A particle in an octomino

A · · ·
B · · ·
C D · ·
E F G H

A to H are unit squares. Bound the lowest eigenvalue λ of the continuum −∇² in the lettered region, with ψ = 0 on its walls. Where is the coarse lower bound's slack?

Bounds are rounded outwards (lower ones down, upper ones up). Gaps come from the printed bounds.

Enlarging the region lowers λ, so the enclosing 4×4 box gives λ ≥ π²(1/16 + 1/16) ≥ 1.233. Rounding it into a disc of the same area 8 also lowers it (Faber–Krahn), so λ ≥ 2.4048²π/8 ≥ 2.271. Along a wall-to-wall chord of length ℓ, the kinetic energy is at least π²/ℓ² per unit probability. Summed over the axis-parallel chords through a point, 1/ℓ² is 1/16 + 1/16 = 1/8 in E; 1/16 + 1/4 = 5/16 in C and F; 1/4 + 1/4 = 1/2 in D; 1/16 + 1 = 17/16 in A, B, G and H. So λ ≥ π²/8 ≥ 1.233.

The inscribed 2×2 rectangle CDEF gives λ ≤ π²/2 ≤ 4.935. A better trial state mixes the normalized ground states of three rectangles, each extended by zero: u₁ on CDEF (2×2, level 4.935), u₂ on ABCE (1×4, level 10.49) and u₃ on EFGH (4×1, level 10.49). Where they overlap, (∫uᵢuⱼ, ∫∇uᵢ·∇uⱼ) is (0.360, 1.12) for u₁u₂ and u₁u₃; (0.0576, 0.0712) for u₂u₃. These are rounded to the safe side, and ψ = 10u₁ + u₂ + u₃ has ∫ψ² ≥ 116.5152 and ∫|∇ψ|² ≤ 559.4224, so λ ≤ 4.802.

Hersch's method gives each shared edge its own number p, and adds p∫ψ² over that edge to the energy on one side and −p∫ψ² on the other, which changes nothing in total. Each square then separates into intervals with these Robin coefficients at their ends (∞ at walls), and λ is at least the lowest square's level. The table gives each interval's two coefficients and its ground state, with rounded constants and coordinates measured within the square, and adds up the exact levels, each rounded down.

square | x ends: ground state | y ends: ground state | level ≥
A | (∞, ∞): sin(πx) | (−2.4, ∞): sinh(2.36(1−y)) | 9.86 − 5.56 = 4.30
B | (∞, ∞): sin(πx) | (−2.36, 2.4): sinh(2.36(1−y) + 2.4) | 9.86 − 5.57 = 4.29
C | (∞, 0.16): sin(1.67x) | (0.16, 2.36): sin(1.22(1−y) + 0.48) | 2.77 + 1.49 = 4.26
D | (−0.16, ∞): sin(1.46(1−x)) | (−0.16, ∞): sin(1.46(1−y)) | 2.13 + 2.13 = 4.26
E | (∞, −0.16): sin(1.46x) | (∞, −0.16): sin(1.46y) | 2.13 + 2.13 = 4.26
F | (0.16, 2.36): sin(1.22(1−x) + 0.48) | (∞, 0.16): sin(1.67y) | 1.49 + 2.77 = 4.26
G | (−2.36, 2.4): sinh(2.36(1−x) + 2.4) | (∞, ∞): sin(πy) | −5.57 + 9.86 = 4.29
H | (−2.4, ∞): sinh(2.36(1−x)) | (∞, ∞): sin(πy) | −5.56 + 9.86 = 4.30

Hence λ ≥ 4.26, set by C, D, E and F. Subdividing tightens this. Each row below uses the optimal p on its grid for the lower bound, and Rayleigh–Ritz with piecewise biquadratic functions for the upper one. Graded parts grow as 1:3:5:… from both ends.

parts per side | numbers p | functions | lower | upper | gap/upper | time
1 | 8 | 17 | 4.27 | 4.59 | 7.0% | 9 ms
2 equal | 48 | 97 | 4.36 | 4.53 | 3.8% | 20 ms
4 equal | 224 | 449 | 4.436 | 4.510 | 1.6% | 0.1 s
8 equal | 960 | 1921 | 4.471 | 4.504 | 0.73% | 0.1 s
8 graded | 960 | 1921 | 4.485 | 4.502 | 0.38% | 0.1 s
16 graded | 3968 | 7937 | 4.4961 | 4.5006 | 0.10% | 0.4 s

The certificate's 4.26 closes 89% of the gap between Faber–Krahn's 2.271 and the upper bound 4.5006.

With undivided squares, the best p makes all 8 levels equal, and their Lagrange multipliers act as probabilities. On the best trial state the 8 inequalities have a total slack of 4.5006 − 4.27 ≈ 0.23. The shares, uncertified, are:

square | multiplier | trial probability | slack
C, F (each) | 27.5% | 26.6% | 39.5%
D | 24.1% | 24.0% | 11.2%
E | 17.6% | 21.0% | 0.5%
B, G (each) | 1.7% | 0.9% | 4.7%
the other two together | <0.1% | <0.1% | <0.1%
sum as rounded | 100.1% | 100.0% | 100.1%